Onsager's lower bound for Ru¹⁷⁺

Ru¹⁷⁺ (cobalt-like ruthenium) has 27 electrons and a fixed nucleus, with H = Σᵢ(−½∇ᵢ² − 44/rᵢ) + W (continuum, nonrelativistic, atomic units), where W sums 1/rᵢⱼ over 351 pairs. Bound its lowest energy E by replacing W with a one-electron potential.

Bounds are rounded outwards (lower ones down, upper ones up). Gaps and percentages come from the printed numbers.

The Hartree–Fock determinant [Ar] 3d⁹ ²D gives E ≤ −4323. Its repulsion, 1181, is a spherical Hartree energy of 1296 less X = 115 for exchange and self-interaction. Dropping W leaves hydrogenic shells with 2, 8 and 17 electrons, so E ≥ −44²(2/2 + 8/8 + 17/18) ≥ −5701.

Smear each electron into a unit cloud ∝ exp(−|x − xᵢ|²/s²). By Newton's theorem two clouds repel by at most 1/rᵢⱼ, and the 27 clouds minus any screening charge σ have positive Coulomb energy, a square that we drop. If σ is a sum of Gaussians with charges q and radii a,

W ≥ Σᵢu(rᵢ) − D,  u(r) = Σq erf(r/√(a² + s²))/r − 1/(√(2π)s),  D = ΣΣqq′/√(π(a² + a′²)).

The electrons are now independent, so E is at least the sum of the 27 lowest levels of −½∇² − 44/r + u, less D. One Gaussian, with q = 24.2, a = 0.21 and s = 0.076, makes u = 24.2 erf(r/√0.049876)/r − 1/(0.076√(2π)) and D = 24.2²/(0.21√(2π)) ≤ 1112.56. Sturm counts bound the levels from below, per electron: 1s² −852.22, 2s² −140.33, 2p⁶ −136.38, 3s² −42.20, 3p⁶ −39.10, 3d⁹ −31.82, so E ≥ −3408.76 − 1112.56 ≥ −4522.

Mean radii run from 0.035 to 0.40, so let each electron take, at each r, the allowed s that makes u largest. Each row refits the parameters (the first four rows start from the later ones), and its gap is measured from −4323.

Gaussians in σ | total charge | allowed widths | E ≥ | gap | gap/X | seconds
1 | 24.2 | 0.076 | −4522 | 199 | 1.73 | 0.9
4 | 27 | 0.067 | −4492 | 169 | 1.47 | 0.5
3 | 27 | 0.043, 0.11 | −4449 | 126 | 1.10 | 0.7
3 | 27 | 0.033, 0.063, 0.13 | −4440 | 117 | 1.02 | 0.8
1 | 23.4 | all | −4485 | 162 | 1.41 | 0.3
2 | 26.5 | all | −4432 | 109 | 0.948 | 0.5
3 | 26.9 | all | −4430 | 107 | 0.930 | 2
4 | 27 | all | −4429 | 106 | 0.922 | 2

Of the first row's gap, more Gaussians alone remove 15%, free widths alone 19%, and both 47%.

With the single width 0.067, (q, a) = (1.1, 0.068), (6.8, 0.11), (10.5, 0.29), (8.6, 0.37) gives D ≤ 1191.06 and, per electron, the lower bounds 1s² −838.50, 2s² −136.27, 2p⁶ −130.45, 3s² −39.58, 3p⁶ −36.55, 3d⁹ −29.96, so E ≥ −3300.34 − 1191.06 ≥ −4492.

The last row's (q, a) = (1.7, 0.034), (5.6, 0.097), (10.1, 0.25), (9.6, 0.41) gives D ≤ 1251.23 (the unrounded sum of self-energies near 33.9, 129, 163, 89.7 and cross terms near 105, 76.8, 44.8, 238, 144, 228). At a few radii, with one term for each Gaussian and the smeared electron's self-energy last, adding the terms as rounded:

r | best s | u(r) | screened charge 44 − ru
0.02 | 0.024 | 43 + 62 + 45 + 26 − 17 = 159 | 40.8
0.05 | 0.033 | 29.4 + 57.1 + 44.6 + 26.2 − 12.1 = 145.2 | 36.7
0.1 | 0.049 | 16.7 + 45.2 + 42.5 + 25.7 − 8.1 = 122.0 | 31.8
0.2 | 0.081 | 8.5 + 27.3 + 36.3 + 24.1 − 4.9 = 91.3 | 25.7
0.5 | 0.18 | 3.40 + 11.19 + 19.76 + 17.01 − 2.22 = 49.14 | 19.4
1 | 0.43 | 1.70 + 5.59 + 10.05 + 9.43 − 0.93 = 25.84 | 18.2

Its lowest levels, beside those of the bare nucleus:

subshell | electrons | −44²/2n² | level ≥ | running sum
1s | 2 | −968 | −815.03 | −1630.06
2s | 2 | −242 | −132.34 | −1894.74
2p | 6 | −242 | −124.76 | −2643.30
3s | 2 | −108 | −37.26 | −2717.82
3p | 6 | −108 | −34.15 | −2922.72
3d | 9 | −108 | −28.33 | −3177.69

So E ≥ −3177.69 − 1251.23 ≥ −4429, and the gap of 106 is 2.5% of the upper bound's size and 9.0% of the repulsion. Deleting each Gaussian in turn, without refitting, costs 33, 156, 186 and 95.

Evaluating each step in the determinant splits the gap (uncertified):

source | first row | last row
smearing | 99.4 | 47.0
square: clouds about their spherical mean | 67.7 | 57.4
square: that mean minus σ | 24.7 | 0.3
the rest: orbital relaxation, mesh and rounding | 7.2 | 1.3

The hole energy, u minus the potential of σ, stands in for exchange. Per electron:

orbital | ⟨r⟩ | s there | exchange | hole energy | ratio
1s | 0.035 | 0.028 | −15.1 | −22.8 | 1.5
2s | 0.15 | 0.065 | −5.76 | −10.1 | 1.8
2p | 0.13 | 0.059 | −5.65 | −11.3 | 2.0
3s | 0.40 | 0.14 | −2.59 | −4.68 | 1.8
3p | 0.40 | 0.14 | −2.43 | −4.83 | 2.0
3d | 0.37 | 0.13 | −2.23 | −4.94 | 2.2

Summed over the determinant's electrons, hole energies overshoot exchange by 15, 43 and 43 in shells n = 1, 2 and 3. The gap is 3.9 times the 3d orbital's binding energy, 27.0, far too coarse for ionization energies.